Ground-state bootstrap of two coupled Kerr oscillators with one- and two-photon driving

Bosonic modes a and b have, with no cut-off on the number of quanta,
  H = a†²a² − 0.25(a† + a) + b†²b² − 0.25(b†² + b²) − 0.5(a†b + b†a).
Bound its lowest eigenvalue E₀ on both sides.

Bounds, including derived ones, are rounded outwards (lower ones down, upper ones up). Widths and growth factors come from the printed numbers, and keep two significant digits.

Means are taken in a ground state, averaged over complex conjugation, so they are real. The equations of motion are
  [a, H] = 2a†a² − 0.5b − 0.25
  [b, H] = 2b†b² − 0.5a − 0.5b†
Stationarity, ⟨[O, H]⟩ = 0, gives
  O = a: 2⟨a†a²⟩ − 0.5⟨b⟩ − 0.25 = 0
  O = b: 2⟨b†b²⟩ − 0.5⟨a⟩ − 0.5⟨b⟩ = 0
  O = a²: 4⟨a†a³⟩ + 2⟨a²⟩ − ⟨ab⟩ − 0.5⟨a⟩ = 0
  O = a†b: −2⟨a†b†a²⟩ + 2⟨b†²ab⟩ − 0.5⟨a†a⟩ − 0.5⟨ab⟩ + 0.5⟨b†b⟩ + 0.25⟨b⟩ = 0
  O = ab: 2⟨a†a²b⟩ + 2⟨b†ab²⟩ − 0.5⟨a²⟩ − 0.5⟨b†a⟩ − 0.5⟨b²⟩ − 0.25⟨b⟩ = 0
No operator lowers the ground energy, so ⟨O†[H, O]⟩ ≥ 0:
  O = a: −2⟨a†²a²⟩ + 0.5⟨b†a⟩ + 0.25⟨a⟩ ≥ 0
  O = a†: 2⟨a†²a²⟩ + 4⟨a†a⟩ − 0.5⟨b†a⟩ − 0.25⟨a⟩ ≥ 0
  O = b: −2⟨b†²b²⟩ + 0.5⟨b†a⟩ + 0.5⟨b²⟩ ≥ 0
  O = b†: 2⟨b†²b²⟩ − 0.5⟨b†a⟩ − 0.5⟨b²⟩ + 4⟨b†b⟩ ≥ 0
  O = a†a: 0.5⟨b†a⟩ + 0.25⟨a⟩ ≥ 0
  O = a†b: 2⟨a†²b†a²b⟩ − 2⟨a†b†²ab²⟩ + 0.5⟨a†b†a²⟩ + 0.5⟨a†ab²⟩ + 4⟨a†b†ab⟩ − 0.5⟨b†²ab⟩ − 2⟨b†²b²⟩ − 0.25⟨b†ab⟩ + 0.5⟨b†a⟩ + 0.5⟨b²⟩ ≥ 0

By themselves, squares O†O with O above degree 2 add nothing, since their leading terms can't cancel. They count in the rows that impose both ⟨O†O⟩ ≥ 0 and ⟨O†[H, O]⟩ ≥ 0. The table has the least and greatest ⟨H⟩ that the constraints allow, for all O up to a degree, from exactly checked semidefinite duals. The width between them is relative to 0.264, the best upper bound's gain over the best coherent state, whose energy is about −0.607.

constraints | free moments | lower | upper | width | seconds
squares only | 37 | −0.893 | none | — | 0.05
both, degree 2 | 51 | −0.893 | −0.087 | 3.1 | 0.2
both, degree 3 | 120 | −0.8708978 | −0.844 | 0.10 | 2
both, degree 4 | 228 | −0.870893800 | −0.870893799 | 3.8×10⁻⁹ | 36

A trial state with 30 oscillator states a mode gives E₀ ≤ −0.870893799. With constraints left out at degree 3, each bound's distance from the opposite end of the best interval, [−0.870893800, −0.870893799], grows by the factor in brackets:

restriction | lower | upper
O above degree 2 only annihilates | −0.8801 (×2300) | −0.135 (×27)
O above degree 2 has at most one creation operator | −0.87105 (×39) | −0.195 (×25)
no O above degree 2 mixes modes | −0.8773 (×1600) | −0.253 (×23)
⟨O†[H, O]⟩ ≥ 0 only to degree 2, stationarity kept | −0.870909 (×3.8) | −0.247 (×23)
⟨O†O⟩ only to degree 2 | −0.884 (×3300) | −0.606 (×9.8)

With ⟨H⟩ at most the trial state's energy, the constraints bound other means, beside uncertified values.

mean of | certified at degree 3 | an optimum with squares only
a†a | [0.73764, 0.73770] | 0.76
b†b | [0.74124, 0.74130] | 0.76
a†²a² | [0.14293, 0.14295] | 0.12
a† + a | [1.42922, 1.42930] | 1.32
a†² + a² | [0.49521, 0.49526] | 0.45
a†b + b†a | [1.29892, 1.29898] | 1.34
a†b† + ab | [0.85459, 0.85468] | 0.79
a†b†ab | [0.43793, 0.43799] | 0.47

The best coherent state, rounded to a = 0.7 and b = 0.7, gives E₀ ≤ −0.604. On the Fock states |0, 0⟩, |0, 1⟩, |1, 0⟩, |1, 1⟩, |2, 0⟩,
  H = [0, 0, −0.25, 0, 0; 0, 0, −0.5, −0.25, 0; −0.25, −0.5, 0, 0, −0.25√2; 0, −0.25, 0, 0, −0.5√2; 0, 0, −0.25√2, −0.5√2, 2],
and the vector (0.36, 0.97, 1, 0.67, 0.31) gives E₀ ≤ −0.68. The ratio ⟨a†²a²⟩/⟨a†a⟩² is in [0.2626, 0.2628], so the number distribution is narrower than Poisson's. The variance of a + a† is in [0.9275, 0.9280], below the vacuum's 1. The covariance of a†a and b†b is negative, in [−0.10893, −0.10877].